Testing the correlations of four spins 1/2

Let Cᵢⱼ = 4⟨Sᵢ·Sⱼ⟩, with ħ = 1. Does any state have these values?
  (a) C₁₂ = 0.4, C₁₃ = −1.6, C₁₄ = −1.7, C₂₃ = −1.6, C₂₄ = −0.6, C₃₄ = 0.1
  (b) C₁₂ = −0.5, C₁₃ = −0.9, C₁₄ = −0.6, C₂₃ = −0.8, C₂₄ = −0.9, C₃₄ = −1.5
  (c) C₁₂ = −0.1, C₁₃ = 0, C₁₄ = −1.8, C₂₃ = −3, C₂₄ = 0, C₃₄ = 0
  (d) C₁₂ = −0.5, C₁₃ = −2.5, C₁₄ = −0.1, C₂₃ = −0.2, C₂₄ = −2.4, C₃₄ = −0.1

(a) Each lies in a pair's range, [−3, 1]. The total spin S of a group fixes Σ Sᵢ·Sⱼ over its pairs at [S(S+1) − Σ s(s+1)]/2, and two groups with largest spins a ≥ b have a scalar product of at least −b(a + 1). So sums of C have floors, which the tables test on each group of sites.

For three sites, the sum over all pairs is at least 4·(3/4 − 3·(3/4))/2, at S = 1/2. The sum from each site in turn to the rest, such as C₁₂ + C₁₃, is at least 4·(−1/2)·2.
sites | all pairs ≥ −3 | each site with the rest ≥ −4
1 2 3 | −2.8 | −1.2, −1.2, −3.2
1 2 4 | −1.9 | −1.3, −0.2, −2.3
1 3 4 | −3.2 | −3.3, −1.5, −1.6
2 3 4 | −2.1 | −2.2, −1.5, −0.5

So no state has them: C₁₃ + C₁₄ + C₃₄ = −1.6 − 1.7 + 0.1 = −3.2 is 6.7% beyond its floor.

(b) Each lies in a pair's range, [−3, 1].

sites | all pairs ≥ −3 | each site with the rest ≥ −4
1 2 3 | −2.2 | −1.4, −1.3, −1.7
1 2 4 | −2 | −1.1, −1.4, −1.5
1 3 4 | −3 | −1.5, −2.4, −2.1
2 3 4 | −3.2 | −1.7, −2.3, −2.4

So no state has them: C₂₃ + C₂₄ + C₃₄ = −0.8 − 0.9 − 1.5 = −3.2 is 6.7% beyond its floor.

(c) Each lies in a pair's range, [−3, 1].

sites | all pairs ≥ −3 | each site with the rest ≥ −4
1 2 3 | −3.1 | −0.1, −3.1, −3
1 2 4 | −1.9 | −1.9, −0.1, −1.8
1 3 4 | −1.8 | −1.8, 0, −1.8
2 3 4 | −3 | −3, −3, 0

So no state has them: C₁₂ + C₁₃ + C₂₃ = −0.1 − 3 = −3.1 is 3.3% beyond its floor.

(d) Each lies in a pair's range, [−3, 1].

sites | all pairs ≥ −3 | each site with the rest ≥ −4
1 2 3 | −3.2 | −3, −0.7, −2.7
1 2 4 | −3 | −0.6, −2.9, −2.5
1 3 4 | −2.7 | −2.6, −2.6, −0.2
2 3 4 | −2.7 | −2.6, −0.3, −2.5

So no state has them: C₁₂ + C₁₃ + C₂₃ = −0.5 − 2.5 − 0.2 = −3.2 is 6.7% beyond its floor.